A ladder of bounds on the lowest ¹A′, ³A′ and ³A″ levels of BeHeH⁵⁺ (equilateral triangle, R = 0.6 bohr)

Two electrons move in the continuum around fixed nuclei: Be, He and H form an equilateral triangle of side R, where R = 0.6. In atomic units Ĥ = h₁ + h₂ + 1/r₁₂, with h = −∇²/2 − 4/r_Be − 2/r_He − 1/r_H. Energies omit the nuclear repulsion, 2/0.6 + 4/0.6 + 8/0.6 ≈ 23.333. The point group is Cs, with Be at (0.23, 0, 0), He at (−0.34, 0.20, 0) and H at (−0.23, −0.39, 0). In each of the sectors ¹A′ (totally symmetric), ³A′ and ³A″ (transforming like z), the levels are E₀ ≤ E₁ ≤ …, with each multiplet counted once. Enclose E₀.

Bounds are rounded outwards (lower ones and ρ down, upper ones up). Percentage gaps come from the printed numbers.

The simplest bound unites the centres. With the hydrogen-like g_A = −∇²/2 − 7/r_A, h = (4/7)g_Be + (2/7)g_He + (1/7)g_H, so dropping the repulsion and filling each g's shells gives at least −49 for singlets (1s²) and −30.625 for triplets (1s 2s). The states of h below −2 are counted by the eigenvalues above 1 of its Birman–Schwinger kernel. Expanding that in 1518 Sturmians, with a bound on the rest, shows that eigenvalue number 15 is at most 0.897, so there are only 14: 10×a′ + 4×a″. Gaussian orbitals |i⟩ approximate those, and 8×a′ + 4×a″ more allow for correlation. Bounds on their residuals prove h ≥ Σ eᵢ|i⟩⟨i| − 2(1 − P), where P projects on all 26. These are the main ones used below, with their radius about the centre of charge, their mean inverse distance from each kind of centre (which shows where they sit) and their e:

orbital | √⟨r²⟩ | ⟨1/r_Be⟩ | ⟨1/r_He⟩ | ⟨1/r_H⟩ | e
1a′ | 0.438 | 3.91 | 1.95 | 1.80 | −13.236
2a′ | 0.730 | 1.89 | 2.37 | 1.56 | −6.937
3a′ | 0.879 | 1.42 | 1.35 | 1.76 | −5.584
1a″ | 0.943 | 1.36 | 1.23 | 1.18 | −5.131
4a′ | 1.3 | 1.23 | 0.91 | 0.89 | −4.371
5a′ | 1.8 | 0.81 | 0.90 | 0.78 | −2.910
2a″ | 1.6 | 0.78 | 0.78 | 0.73 | −2.717
3a″ | 1.7 | 0.73 | 0.71 | 0.75 | −2.632
4a″ | 2.2 | 0.66 | 0.62 | 0.60 | −2.424

¹A′ has 18·19/2 (a′⊗a′) + 8·9/2 (a″⊗a″) = 207 configurations. ³A′ has 18·17/2 (a′⊗a′) + 8·7/2 (a″⊗a″) = 181 configurations. ³A″ has 18·8 (a′⊗a″) = 144 configurations. Without repulsion a configuration has its bare energy, the sum of its e. A state with an electron outside P is only known to lie above −13.236 − 2 = −15.236, a ceiling on every bound from these orbitals. Bazley's projection restores part of the repulsion: by Cauchy–Schwarz, 1/r₁₂ is at least the operator that is (Q r₁₂ Q)⁻¹ on a set Q of configurations and 0 elsewhere, so that replacement lowers every level.

Alone in Q, a configuration is lifted by 1/⟨r₁₂⟩, which is less than its true ⟨1/r₁₂⟩, while the others stay at their bare energies. The lowest few are:

sector | configuration | bare | ⟨r₁₂⟩ | bare + 1/⟨r₁₂⟩ | ⟨1/r₁₂⟩
¹A′ | (1a′)² | −13.236 − 13.236 = −26.472 | 0.5358 | −24.61 | 2.51
¹A′ | 1a′ 2a′ | −13.236 − 6.937 = −20.173 | 0.7263 | −18.80 | 1.92
¹A′ | 1a′ 3a′ | −13.236 − 5.584 = −18.820 | 0.8543 | −17.65 | 1.53
¹A′ | 1a′ 4a′ | −13.236 − 4.371 = −17.607 | 1.205 | −16.78 | 1.16
³A′ | 1a′ 2a′ | −13.236 − 6.937 = −20.173 | 0.8900 | −19.05 | 1.31
³A′ | 1a′ 3a′ | −13.236 − 5.584 = −18.820 | 0.9637 | −17.78 | 1.22
³A′ | 1a′ 4a′ | −13.236 − 4.371 = −17.607 | 1.234 | −16.80 | 0.950
³A′ | 1a′ 5a′ | −13.236 − 2.910 = −16.146 | 1.751 | −15.57 | 0.700
³A″ | 1a′ 1a″ | −13.236 − 5.131 = −18.367 | 1.001 | −17.37 | 1.18
³A″ | 1a′ 2a″ | −13.236 − 2.717 = −15.953 | 1.568 | −15.32 | 0.757
³A″ | 1a′ 3a″ | −13.236 − 2.632 = −15.868 | 1.618 | −15.25 | 0.724
³A″ | 1a′ 4a″ | −13.236 − 2.424 = −15.660 | 2.054 | −15.17 | 0.612

With Q made of all configurations of the lowest orbitals (18 s in all), each sector's first two levels are bounded as follows:

orbitals | size of Q in ¹A′ | E₀ ≥ | E₁ ≥ | size of Q in ³A′ | E₀ ≥ | E₁ ≥ | size of Q in ³A″ | E₀ ≥ | E₁ ≥
1 | 1 | −24.606 | −20.173 | 0 | −20.173 | −18.820 | 0 | −18.367 | −15.953
2 | 3 | −24.556 | −18.820 | 1 | −19.050 | −18.820 | 0 | −18.367 | −15.953
3 | 6 | −24.546 | −18.752 | 3 | −19.050 | −17.782 | 0 | −18.367 | −15.953
4 | 7 | −24.539 | −18.752 | 3 | −19.050 | −17.782 | 3 | −17.368 | −15.953
6 | 16 | −24.486 | −18.703 | 10 | −19.014 | −17.768 | 5 | −17.357 | −15.953
9 | 31 | −24.484 | −18.690 | 22 | −19.008 | −17.764 | 14 | −17.352 | −15.868
14 | 65 | −24.468 | −18.688 | 51 | −19.003 | −17.734 | 40 | −17.320 | −15.310
20 | 126 | −24.431 | −18.590 | 106 | −18.970 | −17.698 | 84 | −17.287 | −15.267
26 | 207 | −24.246 | −18.483 | 181 | −18.917 | −17.654 | 144 | −17.245 | −15.261

For a normalized ψ of K symmetrized correlated Gaussians, λ = ⟨Ĥ⟩ is an upper bound and r = (Ĥ − λ)ψ is the residual. If λ < ρ ≤ E₁, then (Ĥ − E₀)(Ĥ − ρ) ≥ 0, which gives Temple's E₀ ≥ λ − ‖r‖²/(ρ − λ). Even with half its kinetic energy, h is certified to stay above −22. So with T the electrons' kinetic energy and any s > 0, Ĥ + c ≥ (T + s)/2 for c = 44 + s/2. Dividing the product by Ĥ + c discounts the residual's short wavelengths, and gives the weighted bound E₀ ≥ λ − μ(ρ + c)/(ρ − λ) for a certified μ ≥ 2⟨r|(T + s)⁻¹|r⟩. Both norms are rounded up far enough to cover the rounding of λ.

¹A′ has ρ = −18.483, s = 10 and c = 49:

K | λ | ‖r‖² | μ | Temple's bound | weighted bound | seconds
4 | −23.933 | 82.7 | 0.324 | −39.2 | −25.748 | 0.1
8 | −24.038 | 59.8 | 0.122 | −34.9 | −24.709 | 0.2
16 | −24.082 | 26.7 | 0.0284 | −28.86 | −24.237 | 0.5
32 | −24.0926 | 16.8 | 0.00484 | −27.09 | −24.1190 | 1.3
64 | −24.09433 | 5.08 | 0.000596 | −25.000 | −24.09758 | 3.7
128 | −24.094541 | 2.80 | 6.05×10⁻⁵ | −24.594 | −24.094871 | 11
256 | −24.0945612 | 1.19 | 9.39×10⁻⁶ | −24.307 | −24.0946123 | 42

In the last row ρ − λ = 5.6115612, so the weighted bound subtracts 9.39×10⁻⁶·30.517/5.6115612 ≤ 0.0000511.

³A′ has ρ = −17.654, s = 10 and c = 49:

K | λ | ‖r‖² | μ | Temple's bound | weighted bound | seconds
4 | −18.527 | 84.9 | 0.638 | −115.8 | −41.436 | 0.2
8 | −18.778 | 58.3 | 0.234 | −70.7 | −25.304 | 0.4
16 | −18.865 | 34.2 | 0.0658 | −47.2 | −20.569 | 0.9
32 | −18.891 | 18.2 | 0.0126 | −33.7 | −19.211 | 2.0
64 | −18.8955 | 7.79 | 0.00190 | −25.18 | −18.9435 | 5.1
128 | −18.89627 | 3.25 | 0.000233 | −21.52 | −18.90215 | 14
256 | −18.896356 | 1.24 | 3.31×10⁻⁵ | −19.895 | −18.897192 | 39

In the last row ρ − λ = 1.242356, so the weighted bound subtracts 3.31×10⁻⁵·31.346/1.242356 ≤ 0.000836.

³A″ has ρ = −15.261, s = 10 and c = 49:

K | λ | ‖r‖² | μ | Temple's bound | weighted bound | seconds
4 | −17.074 | 47.7 | 0.254 | −43.4 | −21.801 | 0.1
8 | −17.187 | 30.8 | 0.0768 | −33.2 | −18.533 | 0.3
16 | −17.219 | 17.8 | 0.0190 | −26.31 | −17.547 | 0.7
32 | −17.2277 | 7.43 | 0.00312 | −21.01 | −17.2813 | 1.7
64 | −17.2289 | 5.02 | 0.000756 | −19.78 | −17.2419 | 4.3
128 | −17.22916 | 1.91 | 0.000143 | −18.200 | −17.23162 | 13
256 | −17.229208 | 0.862 | 3.48×10⁻⁵ | −17.668 | −17.229805 | 53

In the last row ρ − λ = 1.968208, so the weighted bound subtracts 3.48×10⁻⁵·33.739/1.968208 ≤ 0.000597.

Here are the lower bounds together. In brackets is each one's gap to the best upper bound, relative to the ionization energy (the ion's ground energy, from a separate trial function, less this level's upper bound: −13.235 + 24.094 = 10.859 for ¹A′, −13.235 + 18.896 = 5.661 for ³A′, −13.235 + 17.229 = 3.994 for ³A″).

method | ¹A′ | ³A′ | ³A″
united centres | −49 (229%) | −30.625 (207%) | −30.625 (335%)
bare | −26.472 (22%) | −20.173 (23%) | −18.367 (28%)
Bazley, one configuration | −24.606 (4.7%) | −19.050 (2.7%) | −17.369 (3.5%)
Bazley, 26 orbitals | −24.246 (1.4%) | −18.917 (0.36%) | −17.245 (0.40%)
Temple | −24.307 (2.0%) | −19.895 (18%) | −17.668 (11%)
weighted | −24.0946123 (0.00047%) | −18.897192 (0.015%) | −17.229805 (0.015%)
E₀ ∈ | [−24.0946123, −24.0945612] | [−18.897192, −18.896356] | [−17.229805, −17.229208]

³A′ − ¹A′ is in [5.1973692, 5.1982563], and the first row whose bound on ³A′ proves that order is "bare". ³A″ − ¹A′ is in [6.8647562, 6.8654043], and the first row whose bound on ³A″ proves that order is "bare". Adding at least 23.333 for the centres puts ¹A′ above −0.762, at least 12.835 above separated ground-state Be²⁺ + He²⁺ + H⁺ (at most −(4 − 5/16)² ≤ −13.597, by a screened 1s² trial function). Adding at least 23.333 for the centres puts ³A′ above 4.435, at least 14.435 above separated ground-state Be³⁺ + He⁺ + H⁺ (−8 − 2 = −10). The lowest triplet is ³A′, as the same methods give ³A″ ≥ −17.229805. The last trial functions have these means, which are not bounds (Σ runs over the electrons, and equivalent centres are averaged):

state | kinetic energy | r₁₂ | 1/r₁₂ | Σ1/r_Be | Σ1/r_He | Σ1/r_H
¹A′ | 14.394 | 0.589 | 2.247 | 7.306 | 3.950 | 3.611
³A′ | 14.209 | 0.936 | 1.242 | 5.663 | 4.195 | 3.303
³A″ | 11.237 | 1.09 | 1.090 | 5.109 | 3.102 | 2.915